Hydrogen in a lens-shaped cavity and an electric field

Hard paraboloids keep an electron to r + z < 2 and r − z < 2, with H = −½∇² − 1/r + z, in atomic units. Enclose E, the lowest level with L_z = 2, in the 3D continuum.

Bounds are rounded outwards (lower ones down, upper ones up), as are the least and greatest ratios before they are added. Gaps come from the printed numbers.

The cavity runs from z = −1 to 1, so the free atom gives E ≥ −1/18 − 1.

With ξ = r + z, η = r − z and ψ = (x + iy)² f(ξ)g(η), r(H − ε)ψ/ψ = α(ξ) + β(η) − 1, where
  αf = −ξf″ − 3f′ + (0.25ξ² − ½εξ)f,
  βg = −ηg″ − 3g′ + (−0.25η² − ½εη)g.
For positive f and g that vanish at the wall, min α + min β ≥ 1 proves E ≥ ε, and max α + max β ≤ 1 proves E ≤ ε, since (H − ε)ψ/ψ then has one sign (Barta). Put ξ = 2t in f and η = 2t in g, with derivatives in t from now on. When a quotient's numerator and denominator are expanded in t^j(1 − t)^(n − j), it is a weighted mean of the ratios of their coefficients.

At ε = 6.1:
  αf = −½t f″ − 1.5f′ − (6.1t − t²)f, and a finite α needs f″(1) = −3f′(1),
  f = (1 − t)(10 + 5t − 12t² + 2t³ + t⁴) = 10 − 5t − 17t² + 14t³ − t⁴ − t⁵,
  α = (7.5 + 14.5t − 50t² + 60.7t³ − 24.2t⁴ − 4.1t⁵ + t⁶)/(10 + 5t − 12t² + 2t³ + t⁴),
  with ratios 7.5/10 ≈ 0.750, 59.5/65 ≈ 0.915, 135/163 ≈ 0.828, 155.7/204 ≈ 0.763, 115.4/135 ≈ 0.855, 47.1/45 ≈ 1.047, 5.4/6 ≈ 0.900.
  βg = −½t g″ − 1.5g′ − (6.1t + t²)g, and a finite β needs g″(1) = −3g′(1),
  g = (1 − t)(8 + 5t − 3t² − 8t³ + 4t⁴) = 8 − 3t − 8t² − 5t³ + 12t⁴ − 4t⁵,
  β = (4.5 − 12.3t + 35.5t² − 56.7t³ + 51.8t⁴ − 16.4t⁵ − 4t⁶)/(8 + 5t − 3t² − 8t³ + 4t⁴),
  with ratios 4.5/8 ≈ 0.563, 14.7/53 ≈ 0.277, 41.5/142 ≈ 0.292, 52.3/190 ≈ 0.275, 39.2/132 ≈ 0.297, 24.6/45 ≈ 0.547, 2.4/6 ≈ 0.400.
Since 0.75 + 0.27 > 1, E ≥ 6.1.

At ε = 6.5:
  αf = −½t f″ − 1.5f′ − (6.5t − t²)f,
  f = (1 − t)(13 + 7t − 14t² − 2t³ + 5t⁴ − t⁵) = 13 − 6t − 21t² + 12t³ + 7t⁴ − 6t⁵ + t⁶,
  α = (9 + 8.5t − 29.5t² + 17t³ + 23t⁴ − 34.5t⁵ + 11.5t⁶ − t⁷)/(13 + 7t − 14t² − 2t³ + 5t⁴ − t⁵),
  with ratios 9/13 ≈ 0.6923, 71.5/98 ≈ 0.7296, 210.5/301 ≈ 0.6993, 312/488 ≈ 0.6393, 281/452 ≈ 0.6217, 158/240 ≈ 0.6583, 46/68 ≈ 0.6765, 4/8 ≈ 0.5000.
  βg = −½t g″ − 1.5g′ − (6.5t + t²)g,
  g = (1 − t)(5 + 5t − 5t² − 3t³ + 2t⁴) = 5 − 10t² + 2t³ + 5t⁴ − 2t⁵,
  β = (7.5t − 12.5t² − 7.5t³ + 24.5t⁴ − 10t⁵ − 2t⁶)/(5 + 5t − 5t² − 3t³ + 2t⁴),
  with ratios 0/5 ≈ 0.0000, 7.5/35 ≈ 0.2143, 25/95 ≈ 0.2632, 17.5/127 ≈ 0.1378, 2/88 ≈ 0.0227, 4/30 ≈ 0.1333, 0/4 ≈ 0.0000.
Since 0.730 + 0.264 < 1, E ≤ 6.5.

Polynomials fitted to flatten α and β do better, and are checked exactly. Numerical solutions guide the fits and each ε. The ranges are taken at ε ≈ E, and gaps are relative to the rise 6.35 above the free level. Degree 2 gave no enclosure.
degree | range of α | range of β | lower | upper | relative gap | seconds
3 | 1.5 | 1.6 | 5.7 | 10.7 | 0.79 | 0.2
4 | 0.15 | 0.41 | 5.97 | 6.64 | 0.11 | 0.2
6 | 0.0017 | 0.013 | 6.285 | 6.303 | 0.0028 | 0.1
8 | 4.6e-5 | 2.1e-4 | 6.29414 | 6.29442 | 4.4e-5 | 0.2
11 | 6.2e-8 | 1.3e-7 | 6.29427989 | 6.29428011 | 3.5e-8 | 0.2
15 | 1.1e-12 | 5.3e-12 | 6.2942800018796 | 6.2942800018885 | 1.4e-12 | 0.3
α and β approach the separation constants 0.7595 and 0.2405 (uncertified).

Varying the coefficient of z:
coefficient of z | lower | upper
−1 | 6.294280 | 6.294281
0 | 6.303302 | 6.303303
1 | 6.294280 | 6.294281
2 | 6.267229 | 6.267230
E is concave in that coefficient, so at 1 the chords give −0.028 ≤ ⟨z⟩ ≤ −0.009.